Bottom of the lowest band, from local energies, in an oblique lattice with plane group p2

A particle in the infinite continuum has H = −∇² + V, where

V = 3 C₁ + 3 C₂
C₁ = cos x
C₂ = cos(2x − y)

The coordinates are the phases bᵢ·r of the cell's reciprocal basis, so ∇² = ∂x² + 0.5∂x∂y + 1.5∂y², with energies in units of ħ²b₁²/2m. Reciprocal vectors G = (h, j) have integer entries, and |G|² = h² + 0.5hj + 1.5j². Bound the least energy E₀, which is measured from V's mean.

Bounds are rounded outwards (lower ones down, upper ones up). Percentages come from the printed numbers.

Term by term, V ≥ v = −(3×1 + 3×1) = −6. To improve on E₀ ≥ −6, write H = (∇ + ∇S)†·(∇ + ∇S) + ε, with S real and periodic. Here ε = V + ∇²S − |∇S|² is the local energy of exp(−S). The first term is nonnegative and annihilates exp(−S), so min ε ≤ E₀ ≤ max ε (Barta).

Build S from C₁ and C₂. Each symmetrized wave C below has −∇²C = tC, so its coefficient in ∇Cᵢ·∇Cⱼ is that in CᵢCⱼ times (tᵢ + tⱼ − t)/2.

wave | t | size at most
C₁ | 1 | 1
C₂ | 4.5 | 1
C₃ = cos(x − y) | 2 | 1
C₄ = cos 2x | 4 | 1
C₅ = cos(3x − y) | 9 | 1
C₆ = cos(4x − 2y) | 18 | 1

C₁² = 1/2 + (1/2) C₄, so |∇C₁|² = 1/2 − (1/2) C₄
C₁C₂ = (1/2) C₃ + (1/2) C₅, so ∇C₁·∇C₂ = (7/8) C₃ − (7/8) C₅
C₂² = 1/2 + (1/2) C₆, so |∇C₂|² = 9/4 − (9/4) C₆

For S = s₁C₁ + s₂C₂, ε has mean −0.5 s₁² − 2.25 s₂², and its terms include C₁ times 3 − s₁ and C₂ times 3 − 4.5 s₂.

The coefficients 3 and 2/3 would make ∇²S cancel V. Tuned for a term-by-term estimate, S = 0.5 C₂ gives
ε = −0.5625 + 3 C₁ + 0.75 C₂ + 0.5625 C₆.
The waves add up to at most 4.313 in size, so E₀ ≥ −4.88.

Tuned for the true minimum, S = 0.74 C₁ + 0.38 C₂ gives
ε = −0.5987 + 2.26 C₁ + 1.29 C₂ − 0.4921 C₃ + 0.2738 C₄ + 0.4921 C₅ + 0.3249 C₆.
At (π, π), ε ≈ −3.55, and subdivision proves −3.69 ≤ ε ≤ 3.6 everywhere.

Since min ε is concave in S, it can be maximized numerically, and then proved by subdivision. The listed waves join S in order of their terms' sizes in the last ε above. The shortfall is measured from the upper end of −2.91416 ≤ E₀ ≤ −2.91415, which Ritz's method and a Schur complement give in 437 fully symmetric functions (the ground state is positive, so it has that symmetry).

waves in S | rounded coefficients of C₁, C₂ | E₀ ≥ | relative shortfall | time
C₁ and C₂ | 0.75, 0.39 | −3.69 | 27% | 41 ms
+ C₃, C₅ | 1.2, 0.33 | −3.24 | 11% | 62 ms
+ C₄, C₆ | 1.4, 0.28 | −3.14 | 7.8% | 84 ms
+ 6 more from the previous row's ε | 1.7, 0.29 | −2.987 | 2.5% | 0.1 s
+ 12 more from the previous row's ε | 1.8, 0.32 | −2.940 | 0.89% | 0.4 s
+ 24 more from the previous row's ε | 1.9, 0.33 | −2.9188 | 0.16% | 3.2 s

Second-order perturbation theory gives −3²×(1/2)/1 − 3²×(1/2)/4.5 ≈ −5.500, which is provably too low, by about 89% of |E₀|.

Scale V by λ, and compare the first row's bound and relative shortfall with those of the Schur complement on the 7 functions of least t, which lowers λV among the rest to a floor proved afresh for each λ. Barta's bounds use the unrounded coefficients.

λ | E₀ at most | floor of λV | rounded coefficients in S | Barta | Schur
0.25 | −0.30440 | −1.5 | 0.38, 0.14 | −0.577 (90%) | −0.30519 (0.26%)
1 | −2.91415 | −6 | 0.75, 0.39 | −3.69 (27%) | −3.08 (5.7%)
4 | −17.4 | −24 | 1.4, 0.89 | −18.8 (8.0%) | −22.9 (32%)
16 | −82.5 | −96 | 2.6, 1.9 | −84.9 (2.9%) | −110.6 (34%)

Barta's bound is the higher only at λ = 4 and 16.